Sum-rule bounds on the polarizability of HAsO

HAsO lies in the yz plane, with z pointing from As to O and H on the +y side. It has As–H = 1.58 Å, As–O = 1.64 Å and ∠HAsO = 103°. Ĥ is the Coulomb Hamiltonian of 8 electrons (34 more are frozen) in 8 orbitals: 14a′² 15a′² 5a″² 16a′² of Hartree–Fock (RHF) in aug-cc-pVDZ, and the 4 virtual combinations spanning their coupled response to an electric field along y. Its rounded integrals define a finite-basis problem, not the continuum one. Energies are in Eh, with totals counted from E(RHF) = −2309.565 Eh. The Fock levels are 14a′ −0.563 (54% on O), 15a′ −0.511 (70% on O), 5a″ −0.466 (71% on O), 16a′ −0.397 (44% on As), v₁ 0.125, v₂ 0.289, v₃ 0.335 and v₄ 0.338. Percentages are uncertified weights of orbitals on atoms and, below, of vectors in excitations i → a of the RHF determinant (only the largest are listed).

ψ is the lowest of 924 ¹A′ states (in Cs). An excited state n, at ω above it, has strength s = |⟨n|Y|ψ⟩|², where Y sums the electrons' coordinates. Bound α_yy = 2Σs/ω in atomic units, from the sums m_k = Σsωᵏ, which are expectation values in ψ, and a sharp floor under ω. Bounds are rounded outwards. Widths are taken from the printed bounds; other table entries, intermediate steps and diagnostics use unrounded values.

Y takes ψ into 923 excited ¹A′ states, as 40% 16a′ → v₁, 19% 14a′ → v₁ and 13% 5a″ → v₃. The lowest (96% 16a′ → v₁) has ω ≥ Δ = 0.310. Both ψ and Δ come from an untimed diagonalization, and are then verified. The sums are m₀ = 7.09676, m₁ = 3.34199, m₂ = 1.68660 and m₃ = 0.910472. Putting every ω at Δ gives Unsöld's α_yy ≤ 2m₀/Δ = 14.194/0.310 ≈ 45.8. The mean is a₁ = m₁/m₀ = 0.47092, so by convexity α_yy ≥ 14.194/0.47092 ≈ 30.1. With the variance b₁² = m₂/m₀ − a₁² ≈ 0.01589, the worst case is a 2×2 matrix with elements a₁, b₁ and a* that has one level at Δ. That needs a* = 0.310 + 0.01589/(0.47092 − 0.310) ≈ 0.409, so α_yy ≤ 14.194/(0.47092 − 0.01589/0.4088) ≈ 32.9. From m₃ the true element is a₂ ≈ 0.5594, and 14.194/(0.47092 − 0.01589/0.5594) ≈ 32.07 is a lower bound again. In general the sums through m_2k fix k Lanczos steps, and α_yy = 2m₀/(a₁ − b₁²/(a₂ − b₂²/…)). As the derivatives of 1/ω alternate in sign, this is too low when cut off after a_k (Gauss), and too high when closed by the a* that puts a pole at Δ (Radau):
k | a_k | b_k | a* | α_yy ≥ | ≤ | width/middle
1 | 0.4709 | 0.1261 | 0.4088 | 30.1 | 32.9 | 8.9%
2 | 0.5594 | 0.3201 | 0.9903 | 32.07 | 32.55 | 1.5%
3 | 1.411 | 0.5975 | 1.158 | 32.38 | 32.50 | 0.37%
4 | 1.780 | 0.7269 | 1.159 | 32.446 | 32.474 | 0.086%
5 | 1.950 | 1.259 | 2.312 | 32.460 | 32.471 | 0.034%
6 | 2.916 | 1.081 | 2.244 | 32.4675 | 32.4703 | 0.0086%

The 6 steps take 3 ms. At k = 2, Gauss puts the rounded strengths 4.723 at 0.382 and 2.373 at 0.649, and Radau 2.374 at 0.310, 4.669 at 0.545 and 0.054 at 1.166. The uncertified spectrum's main lines are 2.09 at 0.310 (96% 16a′ → v₁), 1.71 at 0.466 (84% 14a′ → v₁) and 2.13 at 0.565 (69% 5a″ → v₃). Radau's pole at Δ gives 47% of its bound, and the real level 42% of α_yy. The upper side has 17% of the unrounded slack. The oscillator strengths sum to 2m₁ = 6.68, against 8 active electrons.

For comparison, coupled Hartree–Fock with all electrons and all of aug-cc-pVDZ gives α_yy = 33.6 (uncertified). At a frequency ν < 0.310, 2/ω becomes 1/(ω − ν) + 1/(ω + ν). At k = 6, the ν² coefficient of α_yy lies in [211.80, 212.24], and α_yy(ν) in:
ν | k = 1 | k = 2 | k = 6
0.093 | [31.3, 35.0] | [33.79, 34.58] | [34.4405, 34.4485]
0.19 | [36.0, 45.3] | [40.9, 44.2] | [43.541, 43.631]
0.28 | [46.6, 115.0] | [62.6, 106.6] | [95.0, 100.8]

Changing ∠HAsO from 103°, with new orbitals:
∠HAsO | Δ | m₀ | a₁ | b₁ | α_yy at k = 1 | at k = 6
90° | 0.298 | 7.130 | 0.4716 | 0.123 | [30.2, 33.0] | [32.5313, 32.5351]
160° | 0.217 | 5.891 | 0.4318 | 0.182 | [27.2, 34.5] | [32.135, 32.176]

So α_yy falls at each step from 90° to 160°.